Free energy of the three-species Widom–Rowlinson gas on the kagome lattice

The infinite kagome lattice has sites A, B and C in each cell (x,y). The bonds are A–B, A–B(−1,0), A–C, A–C(0,−1), B–C, B–C(1,−1) and their translates, where a bare letter means cell 0. Each site is empty (0, with n = 0) or holds a particle a, b or c (n = 1). cᵢⱼ is 1 for two particles of different species and otherwise 0. The Boltzmann weight has a factor (1 − cᵢⱼ) for each bond and (3/2)^nᵢ for each site. Z sums these weights on a box of N sites with free boundaries. Bound p = lim (ln Z)/N, which is −βf per site.

Bounds are rounded outwards (lower ones down, upper ones up). Gaps and percentages come from the printed numbers.

Give the states 0, a, b, c independent probabilities (2/5, 0, 3/5, 0) on every site, which breaks no exclusion. By Gibbs–Bogoliubov, p is at least any state's entropy plus its mean log weight, here 0.6730 + (3/5) ln(3/2), so p ≥ 0.9162.

Order the sites by y, then x, then letter, and write the weight as a product of one factor W per site, which depends on that site and on a few earlier ones, its shield. Summing over the last site turns its W into a number R(shield), and so on backwards, so each site multiplies Z by between min R and max R. Moving a positive factor from some sites in one W to their translates in another leaves p unchanged, and can make R more even. Each site is numbered 0, and its shield 1, 2, … is the first k of its list.
A: B(−1,0), C(0,−1), C(1,−1), C(−1,0), C(2,−1), C(−2,0)
B: A, C(1,−1), C(2,−1), C(−1,0), C(3,−1), C(−2,0)
C: B, A, C(−1,0), C(2,−1), C(−2,0), C(1,−1)
Shield states are listed up to permuting the species. States that break an exclusion within the shield cannot occur, and are left out.

With nothing moved, only the sites that interact with site 0 matter.
A: With the exclusion already obeyed on 1–2, W = (1 − c₀₁)(1 − c₀₂) · (3/2)^n₀, so R(00) = 1 + 3×3/2 = 11/2, R(0a) = R(a0) = R(aa) = 1 + 3/2 = 5/2.
B: W = (1 − c₀₁)(1 − c₀₂) · (3/2)^n₀, so R(00) = 1 + 3×3/2 = 11/2, R(0a) = R(a0) = R(aa) = 1 + 3/2 = 5/2, R(ab) = 1.
C: With the exclusion already obeyed on 1–2, W = (1 − c₀₁)(1 − c₀₂) · (3/2)^n₀, so R(00) = 1 + 3×3/2 = 11/2, R(0a) = R(a0) = R(aa) = 1 + 3/2 = 5/2.
Hence 5/2 × 1 × 5/2 ≤ e^(3p) ≤ 11/2 × 11/2 × 11/2, and 0.610 ≤ p ≤ 1.705.

At k = 2, move factors from 1 of A to 0 of B; 2 of A to 0 of C; 2 of C to 0 of A; 1 of C to 0 of B; 1,2 of A to 0,2 of B and 1,2 of C to 0,1 of B.
A: With the exclusion already obeyed on 1–2, W = (1 − c₀₁)(1 − c₀₂) · (3/2)^n₀ · (11/6)^(−n₀ + n₁ − n₁n₂ + n₂), so R(00) = 1 + 3×9/11 = 38/11, R(0a) = R(a0) = R(aa) = 11/6 + 3/2 = 10/3.
B: W = (1 − c₀₁)(1 − c₀₂) · (3/2)^n₀ · (6/11)^(2n₀ − n₀n₁ − n₀n₂), so R(00) = 1 + 3×54/121 = 283/121, R(0a) = R(a0) = 1 + 9/11 = 20/11, R(aa) = 1 + 3/2 = 5/2, R(ab) = 1.
C: With the exclusion already obeyed on 1–2, W = (1 − c₀₁)(1 − c₀₂) · (3/2)^n₀ · (6/11)^(n₀ − n₁ + n₁n₂ − n₂), so R(00) = 1 + 3×9/11 = 38/11, R(0a) = R(a0) = R(aa) = 11/6 + 3/2 = 10/3.
Hence 10/3 × 1 × 10/3 ≤ e^(3p) ≤ 38/11 × 5/2 × 38/11, and 0.802 ≤ p ≤ 1.132.

At k = 3, move factors from 1 of A to 0 of B; 2 of A to 0 of C; 2 of C to 0 of A; 1 of C to 0 of B; 1,2 of A to 0,2 of B; 1,2 of C to 0,1 of B and 1,2 of B to 0,3 of A.
A: With the exclusion already obeyed on 1–2, W = (1 − c₀₁)(1 − c₀₂) · (3/2)^n₀ · (13/7)^n₁ · (11/6)^(−n₁n₂ + n₂) · (8/15)^n₀ · (5/9)^c₀₃, so R(000) = 1 + 3×4/5 = 17/5, R(00a) = 1 + 4/5 + 2×4/9 = 121/45, R(0a0) = R(0aa) = 11/6 + 22/15 = 33/10, R(0ab) = 11/6 + 22/27 = 143/54, R(a0b) = R(aab) = 13/7 + 52/63 = 169/63, and otherwise R = 117/35.
B: W = (1 − c₀₁)(1 − c₀₂) · (3/2)^n₀ · (7/13)^n₀ · (8/15)^(n₀ − n₀n₁) · (11/6)^(n₀n₂) · (9/5)^c₁₂, so R(000) = R(00a) = 1 + 3×28/65 = 149/65, R(0a0) = R(0aa) = R(0ab) = 1 + 154/195 = 349/195, R(a00) = R(a0a) = R(a0b) = 1 + 21/26 = 47/26, R(aa0) = R(aaa) = R(aab) = 1 + 77/52 = 129/52, and otherwise R = 9/5.
C: With the exclusion already obeyed on 1–2, W = (1 − c₀₁)(1 − c₀₂) · (3/2)^n₀ · (6/11)^n₀ · (15/8)^(n₁ − n₁n₂ + n₂), so R(000) = R(00a) = 1 + 3×9/11 = 38/11, and otherwise R = 75/22.
Hence 143/54 × 349/195 × 75/22 ≤ e^(3p) ≤ 17/5 × 129/52 × 38/11, and 0.927 ≤ p ≤ 1.125.

Next, arbitrary moved factors are optimized for each side separately, the lower one by a local search. The upper bound is then the Markov entropy decomposition, which replaces the entropy per site by that of a site given its shield. Gaps are relative to Δ ≈ 1.02, the midpoint of the best bounds.
k | shield states | p ≥ | p ≤ | gap/Δ | time
2 | 13 | 0.960 | 1.103 | 14% | 0.3 s
3 | 37 | 1.001 | 1.041 | 3.9% | 0.3 s
4 | 113 | 1.008 | 1.033 | 2.5% | 0.5 s
5 | 401 | 1.013 | 1.025 | 1.2% | 1 s
6 | 1,377 | 1.0156 | 1.0207 | 0.50% | 23 s

Adding C(1,−1) for A, C(2,−1) for B and C(−1,0) for C at k = 3 divides the gap by 3.6, while adding C(−1,0) for A, C(−1,0) for B and C(2,−1) for C at k = 4 removes 38% of it. The Bethe approximation, 0.9948, lies 2.0% of Δ below the best lower bound. At k = 5, the upper bound is 1.705 with nothing moved, 1.220 with one-site factors, 1.046 with pairs, 1.026 with triples and 1.025 with four-site factors, as with all factors.

The local distribution that attains the k = 6 upper bound has, uncertified, ⟨nᵢ⟩ = 0.484, against 0.600 in the product state. With the weight (3/2)^(nᵢ) changed to w^(nᵢ), the bounds on p are these.
w | product state ≥ | k = 5 ≥ | k = 5 ≤
8/7 | 0.495 | 0.8925 | 0.8983
5/4 | 0.519 | 0.9311 | 0.9385
4/3 | 0.536 | 0.9596 | 0.9683
3/2 | 0.916 | 1.013 | 1.025
5/3 | 0.980 | 1.062 | 1.078
2 | 1.098 | 1.152 | 1.176
3 | 1.386 | 1.392 | 1.425